Two atoms in a one-dimensional trap with a point barrier

Atoms A and B of masses 1 and 2 move on a continuous line, each in a harmonic trap with ħ = ω = 1, at whose centre sits a fixed point barrier C. Pairs repel by gδ(x − x′), with g(AB) = 1, g(AC) = 0.5 and g(BC) = 1. E is the lowest level of even parity.

Bounds are rounded outwards (lower ones down, upper ones up). Gaps come from the printed numbers.

In mass-scaled coordinates this is a plane oscillator, where a pair of reduced mass μ makes a δ line of strength γ = g√μ: 1√(2/3) = 0.81650 for AB, 0.5√1 = 0.50000 for AC and 1√2 = 1.4142 for BC. Each ordering fills a wedge of angle φ, with cos²φ = (2/3) × 1/1² = 2/3 (35.264°) for BAC, cos²φ = (2/3) × 2/2² = 1/3 (54.736°) for ABC and φ = 90° for ACB. Free levels are 1, 3, 3, 3, 5, 5, 5, 5, …, and hard cores on all three pairs give 1 + 180°/90.000° in ACB, so 1 ≤ E ≤ 3.

In the free state with (0, 0) quanta along and across AB, √π V = 0.81650 + 0.50000 + 1.4142 ≈ 2.731, so first order estimates 1 + 2.731/√π = 2.541.

Weinstein weakens each line by letting it act on only n Hermite modes. With G their free resolvent, each negative eigenvalue of 1/γ + G(ε) is a level lifted above ε. Take ε = 1.9 and the mode exp(−x²/2), which leaves 1.4 for the motion across. On one line G = Γ(−0.45)/2Γ(0.05) = −0.0922. Between lines √π G = Σⱼ C(2j, j) 4⁻ʲ cos²ʲφ/(2j + 1 − ε):
AB and AC: −1/0.9 + (1/3)/1.1 + (1/6)/3.1 + (5/54)/5.1 + (35/648)/7.1 + …, so the whole series gives G = −0.4068
AB and BC: −1/0.9 + (1/6)/1.1 + (1/24)/3.1 + (5/432)/5.1 + (35/10368)/7.1 + …, so G = −0.5322
AC and BC: −1/0.9, so G = −0.6269.
On AB, AC and BC, 1/γ + G = [[1.2247 − 0.0922, −0.4068, −0.5322], [−0.4068, 2.0000 − 0.0922, −0.6269], [−0.5322, −0.6269, 0.7071 − 0.0922]], with eigenvalues −0.0093, 1.47 and 2.20. Of one free level under 1.9, none can stay, so E ≥ 1.9. At 1.95, [[1.180, −0.365, −0.495], [−0.365, 1.955, −0.594], [−0.495, −0.594, 0.662]] lifts zero of one, too few.

Rayleigh–Ritz with polynomials in each wedge's polar coordinates gives upper bounds. Gaps are relative to the shift from 1, about 0.981.
n | trial functions | lower | upper | gap | time
1 | 7 | 1.904 | 1.987 | 8.5% | 0.12 s
2 | 19 | 1.970 | 1.982 | 1.2% | 0.14 s
4 | 61 | 1.9788 | 1.9813 | 0.25% | 0.18 s
8 | 127 | 1.98058 | 1.98128 | 0.071% | 0.30 s
16 | 271 | 1.98105 | 1.98128 | 0.023% | 0.61 s
32 | 433 | 1.981202 | 1.981275 | 0.0074% | 1.6 s
So 1.981202 ≤ E ≤ 1.981275. Eight modes give 1.720 without AB (whose trial ⟨V⟩ is 0.172), 1.772 without AC (whose trial ⟨V⟩ is 0.166) and 1.525 without BC (whose trial ⟨V⟩ is 0.252).

The same methods enclose the other low levels of this symmetry.
level | free | bounds (lower at n = 8) | all cores hard
second | 3 | [3.257541, 3.257588] | 1 + 180°/54.736° ≈ 4.289 in ABC
third | 3 | [3.625908, 3.625910] | 3 + 180°/90.000° ≈ 5.000 in ACB
fourth | 3 | [3.8470, 3.8485] | 1 + 360°/90.000° ≈ 5.000 in ACB
fifth | 5 | [5.068121, 5.068123] | 1 + 180°/35.264° ≈ 6.104 in BAC
sixth | 5 | [5.22514, 5.22526] | 3 + 180°/54.736° ≈ 6.289 in ABC

Scaling all couplings:
g(AB), g(AC), g(BC) | lower at n = 16 | upper
0.1, 0.05, 0.1 | 1.1465649 | 1.1465663
0.5, 0.25, 0.5 | 1.606505 | 1.606575
2, 1, 2 | 2.37744 | 2.37780
10, 5, 10 | 2.85781 | 2.85804